Temple's inequality by Wick ordering in two dimensions

(a) A particle in two dimensions has H = −∇² + V with V = x⁴/5 + y⁴/5 − x²y/5 + x² (ħ²/2m = 1). E₀ is its lowest energy. Enclose E₀ from the mean and variance of H in a Gaussian.
(b) As in (a), with V = x⁴/5 + 2y⁴ − x²y/5 + x².

Bounds are rounded outwards (lower ones down, upper ones up), and energy variances are rounded up. Gaps and percentages come from the rounded numbers as printed.

(a) The ground state is unchanged by every reversal of coordinates that keeps V; let E₁ be the next such level. With V₀ = x² + 9y²/16,
  V − V₀ = (1/5)(x² − y/2)² + (1/5)(y² − 49/32)² − 2401/5120
V₀'s first such excited state is the one that grows as y times its Gaussian, at 1 + 3/4 + 3/2 = 13/4, so E₁ ≥ 13/4 − 2401/5120 > 27/10 = ρ. If E₁ ≥ ρ, then (H − E₀)(H − ρ) ≥ 0, so a state of mean energy η < ρ and variance σ² gives Temple's bounds η − σ²/(ρ − η) ≤ E₀ ≤ η.

If a Gaussian φ² gives x the variance α, the Wick powers :x²: = x² − α, :x³: = x³ − 3αx and :x⁴: = x⁴ − 6αx² + 3α² are orthogonal, with ⟨(:xⁿ:)²⟩ = n!αⁿ. Mixed powers are their products. In them, the constant term of Hφ/φ is η and the rest gives σ².

Take φ = e^(−x²/2 − y²/2), with variances (1/2, 1/2). Then
  Hφ/φ = x⁴/5 + y⁴/5 − x²y/5 − y² + 2
    = (1/5):x⁴: + (1/5):y⁴: − (1/5):x²y: + (3/5):x²: − (2/5):y²: − (1/10):y: + 9/5
  σ² = (1/5)²(3/2) + (1/5)²(3/2) + (1/5)²(1/4) + (3/5)²(1/2) + (2/5)²(1/2) + (1/10)²(1/2) ≤ 0.395
with 46% of that from :x²:. So η = 9/5 and E₀ ≥ 9/5 − 0.395/(27/10 − 9/5) = 49/36 > 1.361.

Take φ = e^(−3x²/5 − 9y²/20), with variances (5/12, 5/9). Then
  Hφ/φ = x⁴/5 + y⁴/5 − x²y/5 − 11x²/25 − 81y²/100 + 21/10
    = (1/5):x⁴: + (1/5):y⁴: − (1/5):x²y: + (3/50):x²: − (43/300):y²: − (1/12):y: + 3793/2160
  σ² = (1/5)²(625/864) + (1/5)²(5000/2187) + (1/5)²(125/648) + (3/50)²(25/72) + (43/300)²(50/81) + (1/12)²(5/9) ≤ 0.146
with 63% of that from :y⁴:. So η = 3793/2160 and E₀ ≥ 3793/2160 − 0.146/(27/10 − 3793/2160) > 1.601.

So 1.601 ≤ E₀ ≤ 1.757, a gap of 9.0% of the zero-point energy. Numerically (uncertified) E₀ ≈ 1.7346. On the same scale the lower bounds 1.361 and 1.601 miss it by 22% and 7.7%, and the upper bounds 1.800 and 1.757 by 3.8% and 1.3%.

(b) With V₀ = x² + 4y²,
  V − V₀ = (1/5)(x² − y/2)² + 2(y² − 17/16)² + y²/5 − 289/128
V₀'s first such excited state is the one that grows as x² times its Gaussian, at 1 + 2 + 2 + 2 = 7, so E₁ ≥ 7 − 289/128 > 47/10 = ρ.

Take φ = e^(−x²/2 − y²), with variances (1/2, 1/4). Then
  Hφ/φ = x⁴/5 + 2y⁴ − x²y/5 − 4y² + 3
    = (1/5):x⁴: + 2:y⁴: − (1/5):x²y: + (3/5):x²: − :y²: − (1/10):y: + 101/40
  σ² = (1/5)²(3/2) + 2²(3/32) + (1/5)²(1/8) + (3/5)²(1/2) + (1/8) + (1/10)²(1/4) ≤ 0.748
with 50% of that from :y⁴:. So η = 101/40 and E₀ ≥ 101/40 − 0.748/(47/10 − 101/40) = 37951/17400 > 2.181.

Take φ = e^(−2x²/3 − y²), with variances (3/8, 1/4). Then
  Hφ/φ = x⁴/5 + 2y⁴ − x²y/5 − 7x²/9 − 4y² + 10/3
    = (1/5):x⁴: + 2:y⁴: − (1/5):x²y: − (59/180):x²: − :y²: − (3/40):y: + 2401/960
  σ² = (1/5)²(243/512) + 2²(3/32) + (1/5)²(9/128) + (59/180)²(9/32) + (1/8) + (3/40)²(1/4) ≤ 0.554
with 68% of that from :y⁴:. So η = 2401/960 and E₀ ≥ 2401/960 − 0.554/(47/10 − 2401/960) > 2.249.

So 2.249 ≤ E₀ ≤ 2.502, a gap of 10% of the zero-point energy. Numerically (uncertified) E₀ ≈ 2.4533. On the same scale the lower bounds 2.181 and 2.249 miss it by 11% and 8.3%, and the upper bounds 2.525 and 2.502 by 2.9% and 2.0%.